The 6gσ level of CaH²⁰⁺ at R = 3 bohr

An electron in ℝ³ has H = −½Δ − 20/r_A − 1/r_B in atomic units, with A and B fixed 3 apart. In ξ = (r_A+r_B)/3 and η = (r_B−r_A)/3, 6gσ has axial angular momentum m = 0, one node in ξ and 4 nodes in η. We enclose the 6gσ eigenvalue E.

Bounds are rounded outwards (lower ones down, upper ones up). Gaps and percentages come from the printed numbers, unless stated otherwise.

At R = 0 the level is the 6g state of charge 21, at −49/8. 2sσ, 3pσ, 4dσ, 5fσ and 6gσ never cross, so at large R they end at −50 (n = 2 on A), −200/9 (n = 3 on A), −25/2 (n = 4 on A), −8 (n = 5 on A) and −50/9 (n = 6 on A), 6gσ with parabolic numbers n₁ = 1, n₂ = 4. The multipole series −50/9 − 1/R − 27/(20R²) − 171/(200R³) estimates −6.071, without proof.

With E = −(2/9)p², 2r_Ar_B(H−E) splits into
X = −∂(ξ²−1)∂ + p²(ξ²−1) − 63ξ on ξ > 1 and Y = −∂(1−η²)∂ + p²(1−η²) − 57η on |η| < 1.
Let α be X's second eigenvalue, and β Y's fifth. Both grow with p, and they cancel at the p of 6gσ. So any p and λ with α ≥ λ ≥ −β prove E ≥ −(2/9)p², and the reverse inequalities prove the reverse.

For a lower bound take p = 5.5 and λ = −45, and put ν = 63/2p = 63/11 and x = 11(ξ−1). Expand in Laguerre functions, f = e^(−x/2) Σ cₖLₖ(x). X is the diagonal 22(k+1/2) − ν(ν−1) − 63, plus D†D with D = x d/dx + x/2 − 52/11. D†D is a sum of squares that link neighbouring k. Dropping the squares that reach k ≥ 3 can only lower X + 45. It leaves a diagonal tail ≥ 31.9 and this form, exact in the proof and rounded here:
−34.07c₀² − 12.07c₁² + 9.926c₂² + (4.727c₀ + c₁)² + (3.727c₁ + 2c₂)².
Gaussian elimination, here and below on the exact form, gives the pivots −11.7 (c₀), 4.72 (c₁), 2.16 (c₂). Each negative one counts an eigenvalue under λ, and with one negative pivot, α ≥ −45.

On series Σ (2l+1)uₗPₗ(η) of Legendre polynomials, Y − 45 has the form Σ [(2l+1)(l²+l−102)uₗ² + 57(l+1)(uₗ−uₗ₊₁)² + 30.25(l+1)(l+2)(uₗ−uₗ₊₂)²/(2l+3)]. Dropping the squares that reach l ≥ 10 leaves a tail ≥ 8 and this symmetric 10×10 band matrix:
l | diagonal | to l+1 | to l+2 | pivot
0 | −24.83 | −57 | −20.17 | −24.8
1 | −92.7 | −114 | −36.3 | 38.1
2 | −123.0 | −171 | −51.86 | −227
3 | −127.5 | −228 | −67.22 | 82.4
4 | −90.64 | −285 | −82.5 | −447
5 | −0.04701 | −342 | −97.73 | 353
6 | 156.4 | −399 | −112.9 | −24.4
7 | 390.8 | −456 | −128.1 | 9473
8 | 571.9 | −513 | – | 780
9 | 413.1 | – | – | 104
With 4 negative pivots, β ≥ 45 and E ≥ −(2/9)(5.5)² ≥ −6.8.

For an upper bound keep every square, but set the coefficients with k ≥ 3 or l ≥ 10 to zero, which can only raise α and β. At p = 5.05, λ = −47.5 and ν = 630/101, X + 47.5 gives
−38.07c₀² − 17.87c₁² + 2.330c₂² + (5.238c₀ + c₁)² + (4.238c₁ + 2c₂)² + (3.238c₂)²,
with pivots −10.6 (c₀), 3.67 (c₁), −2.78 (c₂), so α < −47.5. Y − 47.5 gives Σ [(2l+1)(l²+l−104.5)uₗ² + 57(l+1)(uₗ−uₗ₊₁)² + 25.5025(l+1)(l+2)(uₗ−uₗ₊₂)²/(2l+3)]:
l | diagonal | to l+1 | to l+2 | pivot
0 | −30.50 | −57 | −17.00 | −30.5
1 | −105.9 | −114 | −30.60 | 0.633
2 | −146.8 | −171 | −43.72 | −10811
3 | −161.2 | −228 | −56.67 | −51.6
4 | −134.2 | −285 | −69.55 | 730
5 | −53.44 | −342 | −82.39 | 4.91
6 | 93.26 | −399 | −95.21 | −24426
7 | 317.9 | −456 | −108.0 | 519
8 | 632.5 | −513 | – | 274
9 | 1049 | – | – | −299
With 5 negative pivots, β < 47.5 and E < −5.6.

Keeping N Laguerre and L Legendre terms, and tuning p, gives these bounds on E. The spreads are the distances between the two bounds on α, and on β, at the true p.
N | L | α spread | β spread | lower | upper | gap/(−E) | time
0 | 0 | – | – | −63.8 | none | – | 6 ms
3 | 6 | 2 | 49 | −17.8 | −3.9 | 231% | 9 ms
3 | 8 | 2 | 26 | −9.81 | −5.10 | 78% | 10 ms
3 | 10 | 2 | 5 | −6.55 | −5.78 | 13% | 8 ms
4 | 12 | 0.04 | 0.6 | −6.099 | −6.016 | 1.4% | 9 ms
4 | 14 | 0.04 | 0.01 | −6.0356 | −6.0287 | 0.11% | 10 ms
5 | 16 | 0.0002 | 9×10⁻⁵ | −6.030169 | −6.030135 | 0.00056% | 10 ms
6 | 18 | 1×10⁻⁹ | 3×10⁻⁷ | −6.030142475 | −6.030142437 | 6.3×10⁻⁷% | 10 ms
The first row, with no squares, solves 6p + 31.5/p − 992.25/p² = 100. With long cuts but one whole group of squares omitted, the bound is −17.8 without 57(1−η) (195% too low), −12.1 without p²(1−η²) (101% too low) and −7.57 without D†D (26% too low). The estimate −6.071 was 0.68% too low.

Uncertified, the eigenfunctions of X and Y for 6gσ have ⟨ξ⟩ = 1.391, ⟨ξ²⟩ = 2.047, ⟨η⟩ = 0.081 and ⟨η²⟩ = 0.264. So ⟨1/r_A⟩ = (2/3)(1.391 + 0.081)/(2.047 − 0.264) = 0.550, ⟨1/r_B⟩ = (2/3)(1.391 − 0.081)/(2.047 − 0.264) = 0.490. Their unrounded values give ⟨−½Δ⟩ = 5.47 and, by the virial theorem, dE/dR = 0.19.

Stretching CaH²⁰⁺ in 6gσ, cuts that reach a gap of 0.01% before rounding give:
R | p | N | L | E
1.5 | 2.7 | 6 | 12 | [−6.4467, −6.4465]
3 | 5.2 | 5 | 15 | [−6.0303, −6.0301]
5 | 8.5 | 5 | 18 | [−5.8124, −5.8119]
8 | 14 | 4 | 22 | [−5.7032, −5.7026]
12 | 20 | 4 | 27 | [−5.6489, −5.6486]
25 | 42 | 4 | 38 | [−5.5980, −5.5977]
At R = 1.5 the level is below both its limits, so neither −49/8 nor −50/9 bounds it from below.